The one-dimensional exponential model of [He–H–He]⁺

Four electrons on a continuous line repel by w(r) = exp(−r/2), in atomic units. Fixed nuclei of charges 2, 1 and 2 at x = −3, 1 and 3 attract each with v(x) = −2 exp(−|x + 3|/2) − exp(−|x − 1|/2) − 2 exp(−|x − 3|/2). E is the lowest triplet. Nuclear repulsion is not included.

Bounds, including those on v, orbital energies and Onsager's cost, are rounded outwards (lower ones down, upper ones up). Gaps and the percentage recovered come from the printed numbers.

Cutting the line at ±13 with Neumann conditions can only lower E, and v ≥ −0.017 outside. With one, two, three or four electrons out there, their repulsion dropped and the rest bounded as below, the energy is at least −4.574 − 0.017 = −4.591, −3.380 − 2 × 0.017 = −3.414, −1.887 − 3 × 0.017 = −1.938 or −4 × 0.017 = −0.068. So a lower bound for |x| < 13 holds on the whole line, up to −4.591.

At the nuclei, v(−3) = −2 − exp(−2) − 2 exp(−3) = −2.235, v(1) = −2 exp(−2) − 1 − 2 exp(−1) = −2.006 and v(3) = −2 exp(−3) − exp(−1) − 2 = −2.467. Inside the cuts, orbitals 1 to 5 have energies of at least −1.887, −1.589, −1.361, −0.947, −0.663. Dropping w gives E ≥ −2 × 1.887 − 1.589 − 1.361 = −6.724.

Onsager: w is positive definite, so the four electrons with countercharges 1.1, 0.9 and 1.1 at −3, 1 and 3 have energy ≥ 0, self-terms included. In place of their repulsion, v becomes −0.9 exp(−|x + 3|/2) − 0.1 exp(−|x − 1|/2) − 0.9 exp(−|x − 3|/2), at a cost of ½(4 + 1.1² + 0.9² + 1.1²)w(0) + 0.99w(2) + 0.99w(4) + 1.21w(6) ≤ 4.174. The new levels inside the cuts give E ≥ −2 × 0.623 − 0.573 − 0.291 − 4.174 = −6.284, recovering 27% of w's effect (about 1.66).

A preliminary trial state gives E ≤ −5.06. Bazley's inequality w ≥ P[P(w + c)⁻¹P]⁻¹P − c holds for any projection P and shift c > 0. If P keeps the orbital products with energy under the cutoff −5.06 + 6c, all others stay at or above −5.06, and a finite matrix gives the bound. Projected singly, the pairs in the orbitals (1,1,2,3), even or odd under exchange, would trade means for harmonic means:
pair | number | ⟨w⟩ | 1/⟨1/(w + 0.02)⟩ − 0.02
(1,1) even | 1 | 0.624 | 0.520
(1,2) odd | 1.5 | 0.127 − 0.013 ≈ 0.114 | 0.076
(1,2) even | 0.5 | 0.127 + 0.013 ≈ 0.140 | 0.079
(1,3) odd | 1.5 | 0.436 − 0.108 ≈ 0.328 | 0.214
(1,3) even | 0.5 | 0.436 + 0.108 ≈ 0.544 | 0.282
(2,3) odd | 1 | 0.239 − 0.064 ≈ 0.175 | 0.093
First order is about −6.724 + 0.624 + 1.5 × 0.114 + 0.5 × 0.140 + 1.5 × 0.328 + 0.5 × 0.544 + 0.175 ≈ −4.920. The cutoff −4.94 keeps 55 triplets and gives −5.104. The best trial state's main configurations in the first eight orbitals have these uncertified weights.
orbitals | energy | in that matrix's lowest state | in the best trial state
(1,1,2,3) | −2 × 1.887 − 1.589 − 1.361 = −6.724 | 0.7831 | 0.7839
(1,1,2,4) | −2 × 1.887 − 1.589 − 0.947 = −6.310 | 0.0914 | 0.0841
(1,1,2,5) | −2 × 1.887 − 1.589 − 0.663 = −6.026 | 0.0493 | 0.0483
(1,2,3,4) | −1.887 − 1.589 − 1.361 − 0.947 = −5.784 | 0.0335 | 0.0330
(1,2,3,5) | −1.887 − 1.589 − 1.361 − 0.663 = −5.500 | 0.0083 | 0.0113
(1,2,3,3) | −1.887 − 1.589 − 2 × 1.361 = −6.198 | 0.0158 | 0.0112
(1,1,3,4) | −2 × 1.887 − 1.361 − 0.947 = −6.082 | 0.0069 | 0.0079
all others | – | 0.0117 | 0.0203

Rayleigh–Ritz with walls at ±13 gives upper bounds, and gaps are relative to w's effect, 1.66.
c | cutoff | Neumann states | lower | upper | gap | time
0.02 | −4.94 | 55 | −5.104 | −5.055 | 3.0% | 0.099 s
0.15 | −4.16 | 193 | −5.077 | −5.061 | 0.96% | 0.13 s
0.3 | −3.26 | 616 | −5.0697 | −5.0632 | 0.39% | 0.39 s
With fewer states, Neumann cuts at ±5 give −5.183 inside but only −5.541 outside, and walls there give −4.925. Neumann cuts at ±8 give −5.071 inside and −4.777 outside, and walls there give −5.062. Altogether −5.0697 ≤ E ≤ −5.0632.

Moving the three nuclei gives:
spacings | nuclear repulsion | that plus E
3, 1 | 2w(1) + 2w(3) + 4w(4) = 2.2007 | [−3.6646, −3.6568]
3.5, 1.5 | 2w(1.5) + 2w(3.5) + 4w(5) = 1.6206 | [−3.8077, −3.8007]
4, 2 | 2w(2) + 2w(4) + 4w(6) = 1.20558 | [−3.8642, −3.8576]
4.5, 2.5 | 2w(2.5) + 2w(4.5) + 4w(7) = 0.9046 | [−3.884, −3.872]
5.5, 3.5 | 2w(3.5) + 2w(5.5) + 4w(9) = 0.5198 | [−3.889, −3.876]